A particle in a convex hexagon

The vertices are A(4, 0), B(6, 2), C(5, 4), D(2, 6), E(0, 3) and F(0, 2). Bound the lowest eigenvalue λ of the continuum −∇² with hard walls.

Bounds are rounded outwards (lower ones down, upper ones up), and mean energies are rounded up. Gaps and errors come from the printed bounds.

Each side has a linear function d that vanishes on it, and a point's distance from it is d/|∇d|.

side | function | length | value at (3, 3) | length/distance
AB | d₁ = y + 4 − x | 2√2 | 4 | 1
BC | d₂ = 14 − 2x − y | √5 | 5 | 1
CD | d₃ = 22 − 2x − 3y | √13 | 7 | 13/7
DE | d₄ = 3x + 6 − 2y | √13 | 9 | 13/9
EF | d₅ = x | 1 | 3 | 1/3
FA | d₆ = x + 2y − 4 | 2√5 | 5 | 2

The area is S = 21, the perimeter P = 17.748, and the last column adds up to Q = 7.6349. As 8d₃ + d₄ + 13d₆ = 130, the inradius is R ≤ 130/(8√13 + √13 + 13√5) ≤ 2.114. With j = 2.4048255… the first zero of J₀, the classical inequalities for convex regions give:

name | inequality | bound
Hersch | λ ≥ (π/2R)² | 0.5521
Makai | λ ≥ (πP/4S)² | 0.4405
Faber–Krahn | λ ≥ πj²/S | 0.8651
Pólya–Szegő | λ ≤ j²Q/2S | 1.052
Pólya | λ ≤ (πP/2S)² | 1.763

Next, |∇ψ|² = (1/13)(2∂xψ + 3∂yψ)² + (1/13)(3∂xψ − 2∂yψ)². The longest chords in these directions are (16/13)×(2, 3) (between F and (32/13, 74/13)) and (20/13)×(3, −2) (between B and (18/13, 66/13)). On a chord t×v, the squared derivative along v costs at least π²/t², so λ ≥ π²(13/256 + 13/400) ≥ 0.8219.

Barta's bound is the infimum of −∇²φ/φ for a positive φ. With φ = d₁^0.7 d₂^0.2 d₃^0.8 d₄^0.9 d₅^0.1 d₆^0.8 that ratio is

0.42/d₁² + 0.8/d₂² + 2.08/d₃² + 1.17/d₄² + 0.09/d₅² + 0.8/d₆² − 0.28/(d₁d₂) + 1.12/(d₁d₃) + 6.3/(d₁d₄) + 0.14/(d₁d₅) − 1.12/(d₁d₆) − 2.24/(d₂d₃) + 1.44/(d₂d₄) + 0.08/(d₂d₅) + 1.28/(d₂d₆) + 0.32/(d₃d₅) + 10.24/(d₃d₆) − 0.54/(d₄d₅) + 1.44/(d₄d₆) − 0.16/(d₅d₆).

Exact Bernstein coefficients on 17 triangles show it to be at least 0.643. At (2.9, 2.9), where d = (4, 5.3, 7.5, 8.9, 2.9, 4.7), it is 0.6447. This bound is below Faber–Krahn's.

Crouzeix–Raviart elements prove λ₂ ≥ 2.02, so Temple's bound is mean − variance/(2.02 − mean). The trial states are d₁d₂d₃d₄d₅d₆ times a polynomial. The mean energy and variance below belong to the polynomial that is best for Temple, and Rayleigh's upper bound has its own.

degree | terms | mean | variance | Temple | Rayleigh | gap/Rayleigh | time
0 | 1 | 0.98515 | 0.2625 | 0.7314 | 0.98515 | 26% | 7 ms
1 | 3 | 0.9781 | 0.2526 | 0.7356 | 0.9707 | 24% | 8 ms
2 | 6 | 0.97083 | 0.23854 | 0.7434 | 0.9551 | 22% | 10 ms
4 | 15 | 0.9691 | 0.1819 | 0.7960 | 0.9463 | 16% | 20 ms
6 | 28 | 0.9639 | 0.144 | 0.8275 | 0.9440 | 12% | 30 ms
8 | 45 | 0.9625 | 0.1226 | 0.8465 | 0.94318 | 10% | 50 ms

Lehmann–Goerisch with 691 quintic finite-element functions gives 0.9424932 ≤ λ ≤ 0.9424935. Measured from the latter, Temple's error at degree 8 is about 140 times Rayleigh's. At C, with 150.3°, ψ grows as r^1.20, but these polynomials as r².